Two-dimensional H in a strip of width 4.5, odd in x: finding a lower bound with a short, complete proof

An electron moves in the xz plane at distance r from a nucleus of charge 1 fixed at the origin. A hard wall confines it to −1.5 ≤ z ≤ 3. E is the lowest level that is odd in x. In atomic units
  H = −∇²/2 + V, with V = −1/r.
A large variational calculation gives E ≈ −0.065373 (computed). The task is to prove a lower bound without a basis set.

The configurations are |z| ≤ r with −1.5 ≤ z ≤ 3. The lowest state is unique and has no nodes beyond those that its symmetry forces, so it is χ times a function of r and z, where χ = x. As ∇²χ = 0, ∇²(χf) = χΔf, where Δf = ∇²f + 2∇χ·∇f/χ. Then
  |∇r|² = 1, |∇z|² = 1, ∇r·∇z = z/r, Δr = 3/r, Δz = 0.

The local energy of φ = χ exp(−S) is
  W = Hφ/φ = V + ΔS/2 − |∇S|²/2.
For any state ψ of this form, integration by parts gives ⟨ψ|H − W|ψ⟩ = ∫|∇ψ − ψ∇φ/φ|²/2 ≥ 0, so E ≥ inf W (Barta's inequality). Here S must be finite inside the region. It may have cusps, but no kink across a line, which would add a delta function to W. To be checked by hand, the proof must be short, so allow at most 30 terms in the numerator of W minus a constant, as one fraction in r and z. Limits are for ε → 0⁺. Proved bounds are rounded outwards.

A beam search adds simple terms to S one at a time, within that limit, with constants sized from the variational calculation. At each step it keeps up to three forms of S, judged by their gap to the computed E and the length of the numerator, and in all it tries about 30. The steps below retrace the winning form, and show in hindsight that all but the last fall short of the final bound. Each new term is compared with others that are picked afterwards, from those that do clearly worse, or from the best few of those that are too long for the search.

Start with S = αr + βz + γ ln(1.5 + z) + δ ln(3 − z), for which
  W = (3α − 2)/(2r) − α²/2 − δ/(2(3 − z)²) − γ/(2(1.5 + z)²) − (β − δ/(3 − z) + γ/(1.5 + z))²/2 − αz(β − δ/(3 − z) + γ/(1.5 + z))/r.
A search over simple configurations finds a few that bound inf W from above.
  At r = 0.5, z = −0.5 (along −z), W is W₁ = −α²/2 + αβ + αγ − 2αδ/7 − β²/2 − βγ + 2βδ/7 − γ²/2 + 2γδ/7 − 2δ²/49 + 3α − γ/2 − 2δ/49 − 2.
  At r = 2, z = 2 (along +z), W is W₂ = −α²/2 − αβ − 2αγ/7 + αδ − β²/2 − 2βγ/7 + βδ − 2γ²/49 + 2γδ/7 − δ²/2 + 3α/4 − 2γ/49 − δ/2 − 1/2.
  At r = 1/ε, z = 0 (far away, at 90° to +z), W tends to W₃ = −α²/2 − β²/2 − 2βγ/3 + βδ/3 − 2γ²/9 + 2γδ/9 − δ²/18 − 2γ/9 − δ/18.
So inf W ≤ W₁/5 + 2W₂/5 + 2W₃/5 = −α²/2 − αβ/5 + 3αγ/35 + 12αδ/35 − β²/2 − 61βγ/105 + 62βδ/105 − 181γ²/882 + 82γδ/315 − 508δ²/2205 + 9α/10 − 181γ/882 − 508δ/2205 − 3/5, which is concave. Whatever the coefficients, that is at most −0.173.

Some candidates for a term ηf, with all the coefficients optimized (computed):
  f | terms in the numerator | best η | inf W
  r² − z² | 24 | no gain (meaning under about 1% of what is left to gain)
  ln(3 + r² − z²) | 45 | 0.21 | −0.148
  ln(5 + r) | 23 | 0.90 | −0.188
  r² | 22 | no gain
  z³/(5 + r)² | 66 | −0.69 | −0.178
  z² | 14 | −0.12 | −0.157
  ln(2 + z²) | 19 | −0.23 | −0.180
Another candidate within the limit, z²/r, does better at this step. But the winning form has f = z², for which Δf = 2, so that S = αr + βz + γ ln(1.5 + z) + δ ln(3 − z) + ηz².
The optimum has α ≈ 0.681, β ≈ 0.162, γ ≈ −1.00, δ ≈ −1.00 and η ≈ −0.123. To leave room to round the coefficients, aim for E ≥ −0.17.

Round the coefficients to fractions one at a time, optimizing the rest again. Repeat with larger denominators, and keep the shortest proof found. With S = 7r/10 + 4z/25 − ln(1.5 + z) − ln(3 − z) − 3z²/25,
  ∂S/∂r = 7/10
  ∂S/∂z = 4/25 − 6z/25 + 1/(3 − z) − 1/(1.5 + z) = (−39 + 58z − 26z² + 12z³)/(25(3 + 2z)(3 − z))
  ΔS = 21/(10r) − 6/25 + 1/(3 − z)² + 1/(1.5 + z)²
Multiply W + 0.17 by D = 5000r(3 + 2z)²(3 − z)², which is positive, one part at a time:
  D(V + 0.17) = −405000 + 68850r − 270000z + 45900rz + 135000z² − 22950rz² + 60000z³ − 10200rz³ − 20000z⁴ + 3400rz⁴
  DΔS/2 = 425250 + 63900r + 283500z − 62400rz − 141750z² + 36200rz² − 63000z³ + 7200rz³ + 21000z⁴ − 2400rz⁴
  D|∇S|²/2 = 1225r(3 + 2z)²(3 − z)² + 140z(3 + 2z)(3 − z)(−39 + 58z − 26z² + 12z³) + 4r(−39 + 58z − 26z² + 12z³)²
    = 105309r − 49140z + 48054rz + 56700z² − 11507rz² + 2520z³ − 30508rz³ − 12040z⁴ + 13172rz⁴ + 12320z⁵ − 2496rz⁵ − 3360z⁶ + 576rz⁶
  N = D(W + 0.17) = 20250 + 27441r + 62640z − 64554rz − 63450z² + 24757rz² − 5520z³ + 27508rz³ + 13040z⁴ − 12172rz⁴ − 12320z⁵ + 2496rz⁵ + 3360z⁶ − 576rz⁶
First put r = 3 − 3v + w and z = 3 − 3v, with 0 ≤ v ≤ 1 and w ≥ 0. Then
  N = 9vN₁
  N₁ = 33300 − 202407v + 105600w + 507561v² − 410879vw − 725328v³ + 614868v²w + 754596v⁴ − 472428v³w − 505440v⁵ + 212544v⁴w + 139968v⁶ − 46656v⁵w
    = 1000w(1 − v)(3 − 4v)²(4 + v²) + 14532(1 − 2v)²(1 − v) + 3000w(3 − 4v)² + 7(1 − v)(49w + 19140v⁴ + 400v⁶w)/4 + v⁴(1 − v)²(27291 + 21840v + 1600w + 2300vw) + (1 − v)⁵(6516v + 167613w + 21288v² + 28000vw + 4016v²w)/4 + (1 − v)⁷(18768 + 611w) + v²w/2 + 19v³w/2 + 11v⁴w/4 + 73v⁵w/4 + 2250v⁷ + 3v⁶w + 15v⁷w
For the remaining configurations put r = 3v/2 + w and z = −3v/2, with 0 ≤ v ≤ 1 and w ≥ 0. Then
  8N = 162000 − 422388v + 219528w + 19872v² + 774648vw + 817479v³ + 445626v²w − 585954v⁴ − 742716v³w + 8991v⁵ − 492966v⁴w + 78732v⁶ − 151632v⁵w − 78732v⁷ − 52488v⁶w
    = 9v²(1 − v)(32666w + 20541v³) + 9v(1 − v²)(50932w + 13659v³ + 11664v³w)/2 + 18w(1 − v³)(12196 + 30303v + 8424v²) + 86913v²(1 − v)⁶/2 + 186273v(1 − v)⁵/2 + 81(1 − v)⁴(4000 + 3271v)/2 + 86913v⁵(1 − v)³/2 + 103275v⁵(1 − v)²/2
In the final forms, every term is a product of squares and of factors that are nonnegative in the allowed ranges, so W ≥ −0.17 everywhere, and E ≥ −0.17.